Sums of squares for the gap of a 6-state chain with a matrix-product ground state

On an infinite chain with the states |0⟩, |1⟩, |2⟩, |3⟩, |4⟩, |5⟩, Ω has amplitudes ⋯A(s₁)A(s₂)⋯, where
A(0) = [[0,1,0], [0,0,−1], [0,0,0]]
A(1) = [[0,0,0], [0,0,0], [0,1,0]]
A(2) = [[1,0,0], [0,0,0], [0,0,1]]
A(3) = [[0,0,0], [0,0,0], [1,0,0]]
A(4) = [[0,0,1], [0,0,0], [0,0,0]]
A(5) = [[0,1,0], [0,0,0], [0,0,0]]
In H = Σhᵢ, each h = 3P₁ + 2P₂ + 2P₃ + P₄ + P₅ + P₆ acts on 2 adjacent sites. The P's project on the spans of these orthogonal vectors (squared norms in brackets):
P₁: φ₁ = |04⟩ (1); φ₂ = |05⟩ (1); φ₃ = |11⟩ (1); φ₄ = |12⟩ (1); φ₅ = |13⟩ (1); φ₆ = |14⟩ (1); φ₇ = |15⟩ (1); φ₈ = |31⟩ (1); φ₉ = |33⟩ (1); φ₁₀ = |40⟩ (1); φ₁₁ = |44⟩ (1); φ₁₂ = |45⟩ (1); φ₁₃ = |51⟩ (1); φ₁₄ = |52⟩ (1); φ₁₅ = |53⟩ (1); φ₁₆ = |54⟩ (1); φ₁₇ = |55⟩ (1)
P₂: φ₁₈ = |00⟩ + |24⟩ (2); φ₁₉ = |42⟩ + |50⟩ (2); φ₂₀ = |00⟩ − |24⟩ + |42⟩ − |50⟩ (4)
P₃: φ₂₁ = |10⟩ + |34⟩ (2); φ₂₂ = |10⟩ + 2|22⟩ − |34⟩ − 2|43⟩ (10)
P₄: φ₂₃ = |20⟩ − |25⟩ (2); φ₂₄ = |20⟩ + |25⟩ − 2|41⟩ (6)
P₅: φ₂₅ = |21⟩ − |30⟩ (2); φ₂₆ = |21⟩ + |30⟩ − 2|35⟩ (6)
P₆: φ₂₇ = |23⟩ − |32⟩ (2)
Bound the bulk gap Δ.

All bounds are rounded outwards (lower ones down, upper ones up). The percentage width comes from the printed bounds.

The entries of A(s₁)A(s₂) give the 2-site states that occur in Ω:
(1,1): |22⟩ + |43⟩
(1,2): |20⟩ + |25⟩ + |41⟩
(1,3): −|00⟩ + |24⟩ + |42⟩ − |50⟩
(2,1): −|03⟩
(2,2): −|01⟩
(2,3): −|02⟩
(3,1): |23⟩ + |32⟩
(3,2): |21⟩ + |30⟩ + |35⟩
(3,3): −|10⟩ + |22⟩ + |34⟩
They span 9 of 36 dimensions. Products of length 2 span all 3×3 matrices and 3 sites have exactly 9 zero-energy states. So on any longer stretch those differ only by their end indices, and Ω is the infinite chain's only one.

The transfer map E(X) = ΣA(s)XA(s)ᵀ is [[1,2,1], [0,0,1], [1,1,1]] on X₁₁,X₂₂,X₃₃, [[0,−1], [0,0]] on X₁₂,X₂₃ (likewise transposed) and 1 on X₁₃ (likewise transposed). From x⁴(x − 1)²(x³ − 2x² − x − 1) = 0 its top eigenvalue is λ = 2.547, with left eigenvector L = diag(1, 1.393, 1.547) and right R = diag(1, 0.3402, 0.8664). The next in modulus is 1, so the correlation length is 1.07.

Upper bound. Superpose, with phases zˣ = e^(ikx), the states in which site x has B in place of A, where B(0) = 0, B(1) = 0, B(2) = 2e₁₃, B(3) = e₃₃, B(4) = 0, B(5) = 0 in matrix units eᵢⱼ. A term of H feels only the copies with B under it, and each φ with N ≠ 0 contributes (from unrounded λ, L and R, here and below):
φ | N = ⟨φ|BA + zAB⟩ | weight × tr(N†LNR)/‖φ‖²
φ₈ | e₃₂ | 1.5786732
φ₉ | e₃₁ | 4.6404548
φ₂₂ | (4+2z)e₁₃ | 3.4656895 + 2.7725516 cos k
φ₂₅ | 2e₁₂ | 0.68039591
φ₂₆ | 2e₁₂ | 0.22679864
φ₂₇ | 2e₁₁ + (−1−z)e₃₃ | 3.3401980 + 1.3401980 cos k
The sum 13.932 + 4.1127 cos k, over λ²tr(LR) = 18.252, is the energy per site: 0.9886 at k = 0. Copies 0,1,2,3 sites apart overlap by 0.671, 0.337, 0.132, 0.0519, and the Fourier sum of all overlaps is the squared norm per site, 1.779. So Δ ≤ 0.556. The single mode Σₓe^(ikx)(Oₓ − ⟨O⟩)Ω with O = |0⟩⟨4| and k = 0 gives 0.667. Optimizing B on 1, 2 sites (45, 270 parameters, 0.1 s) gives Δ ≤ 0.556, 0.494 at k = 0.

Lower bounds. Let εₘ be the least nonzero level of m consecutive terms with open ends. Terms more than 1 apart commute, so their products are ≥ 0, and ‖h‖ ≤ 3. Squaring the block and adding its translates, as Knabe did, then gives Δ ≥ (mεₘ − 3)/(m − 1), which no length below makes positive. More flexibly, a semidefinite program makes Σᵢⱼhᵢhⱼ/(m − |i − j|) − γΣhᵢ/m + Y⊗1 − 1⊗Y ≥ 0 on the block, where Y acts on the excited states of m − 1 terms, within each class of strings that they connect. Over all translates Y cancels and only distant products are missing, so H² ≥ γH and Δ ≥ γ.
m | largest matrix | εₘ ≥ | unknowns in Y | γ | seconds
2 | 15 | 0.2679 | 33 | fails (≈ −0.18) | 0.06
3 | 66 | 0.4963 | 648 | 0.398 | 1
4 | 297 | 0.5010 | – | not run | 0.4

What mattered at m = 3. Each version of that inequality is limited by a worst block state (uncertified), whose products at distance 0, 1, … add up to about the best γ, in units of its energy. With Y = 0 it has 27, 63, 10% of its energy on successive terms, whereas Y forces equal shares.
version | % of its energy in the leading parts of h | products by distance | γ
Y = 0 | P₂: 32, P₁: 29, P₄: 23, P₃: 16 | 2.057, −2.327, 0.015 | none
no products beyond distance 1 | P₃: 27, P₆: 27, P₁: 24, P₂: 15, the rest: 7 | 1.9019, −1.8176 | 0.0843
full | P₁: 25, P₆: 25, P₃: 21, P₂: 18, the rest: 11 | 1.889, −1.601, 0.111 | 0.398
The best trial state puts 30, 1, 24, <1, 7, 38% of its energy in P₁, P₂, P₃, P₄, P₅, P₆.

So 0.398 ≤ Δ ≤ 0.494, a width of 19% of the upper bound. A ring of 5 sites has gap 0.487 (uncertified).